Gap between bands 1 and 2 in the continuum model of graphene twisted by 1.25°

Write wave vectors in the basis of two unit moiré reciprocal vectors, the second 60° anticlockwise of the first, so that G has integer entries and K = (1/3, 1/3). In one valley and in meV, layer 1 has 375 σ·p with p = k + G + K, and layer 2 has 375 σ·p with p = k + G − K. Tunnelling from 2 to 1 is T = Σ (40 + 120 σ·n) exp(iq·r), over q = (−1/3, −1/3), (2/3, −1/3), (−1/3, 2/3), where n is q's direction turned anticlockwise by 90°. Number the bands in order as …, −1, 1, …, continuing from the bare cones. Bound Δ = min E₂(k) − max E₁(k).

Bounds, including those on ‖W‖ and |k| below, are rounded outwards (lower ones down, upper ones up). Percentages and bounds on Δ come from the printed numbers.

T is 40 times one sum of three phases on its diagonal, and 120 times two others off it, and the three sums' squared sizes add up to 9. So W, which is all of H but the kinetic term, has ‖W‖ ≤ 3√(40² + 120²) ≤ 380.

H has no lowest level, so a truncated matrix A gives no bound by itself. In the window |E| < 190, and for |k| ≤ 0.578, an omitted wave keeps a margin d = 375(|G ± K| − 0.578) − 380 − 190. If every d is positive, the omitted block of H − E has an inverse between ±1/d, even while W is being switched on. So by the Schur complement, with N states kept, bands 1 and 2 lie between levels N/2 + 1 and N/2 + 2 of A − R and the same levels of A + R, where R = Σ W|p⟩⟨p|W/d over the omitted states. A bound counts only if it falls inside the window. Where a coarse search puts the edges:

states | least d | E₁ at Γ, in A | certified | E₂ at (0, 1/12), in A | certified
24 | 375(√(7/3) − 0.578) − 570 ≈ −214 | 8.51 | no bound | 101.54 | no bound
48 | 375(√(13/3) − 0.578) − 570 ≈ −6 | 8.40 | no bound | 100.70 | no bound
108 | 375(√(25/3) − 0.578) − 570 ≈ 296 | 8.479 | [8.477, 8.481] | 100.715 | [100.713, 100.716]

In A, E₁ is too low with 48 states and too high with 24 states, and E₂ is too low with 48 states and too high with 24 states. Threefold rotations leave 1/3 of the zone, a polygon with corners Γ = (0, 0), M′ = (1/2, −1/2), M = (0, 1/2), K′ = (2/3, −1/3) and K = (1/3, 1/3).

k | bare cones | E₁ | E₂
Γ | 217, 217 | [8.4, 8.5] | [103.9, 104.0]
M′ | 108, 108 | [3.2, 3.3] | [149.1, 149.3]
K | 0, 217 | [−0.1, 0.1] | [160.7, 160.9]
K′ | 0, 217 | [−0.1, 0.1] | [160.7, 160.9]

A is affine in k. On a triangle, the top Ritz value of A + R in the centre's states up to band 1 is convex, and so greatest at a corner. Six triangles give E₁ ≤ 36.5:

corners | top Ritz value there
Γ, M, (1/6, 1/6) | 30.5, 21.6, 8.8
Γ, (1/3, −1/6), K | 36.5, 15.6, 35.7
Γ, M′, (1/3, −1/6) | 30.5, 21.6, 8.8
(1/6, 1/6), M, K | 11.2, 12.2, 7.6
(1/3, −1/6), M′, K′ | 11.2, 12.2, 7.6
(1/3, −1/6), K′, K | 15.2, 17.8, 32.5

For E₂, add to A − R a large multiple of the projector on the centre's states up to band 1. By its rank, the least eigenvalue is still at most the level that bounds E₂. That is concave, and so least at a corner. Six triangles give E₂ ≥ 69.2:

corners | least eigenvalue there
Γ, M, (1/6, 1/6) | 70.7, 129.3, 116.6
Γ, (1/3, −1/6), K | 69.2, 103.4, 132.3
Γ, M′, (1/3, −1/6) | 70.7, 129.3, 116.6
(1/6, 1/6), M, K | 114.5, 138.6, 156.2
(1/3, −1/6), M′, K′ | 114.5, 138.6, 156.2
(1/3, −1/6), K′, K | 111.4, 143.4, 125.2

Conversely, E₁ ≥ 8.477 at Γ and E₂ ≤ 100.716 at (0, 1/12), so Δ ≤ 92.239. The slack is the distance to that, as a share of its size. Now bisect the worst cell repeatedly, each half keeping its parent's bound if that is better.

triangles | max E₁ ≤ | min E₂ ≥ | Δ ≥ | slack | time
6 + 6 | 36.5 | 69.2 | 32.7 | 65% | 0.2 s
24 + 24 | 12.4 | 99.2 | 86.8 | 5.9% | 1.1 s
100 + 100 | 8.54 | 100.66 | 92.12 | 0.13% | 4.8 s

So 92.12 ≤ Δ ≤ 92.239 meV. Discarding the cells whose bounds rule them out puts the minimum within 0.079 of (0, 3/32), up to symmetry.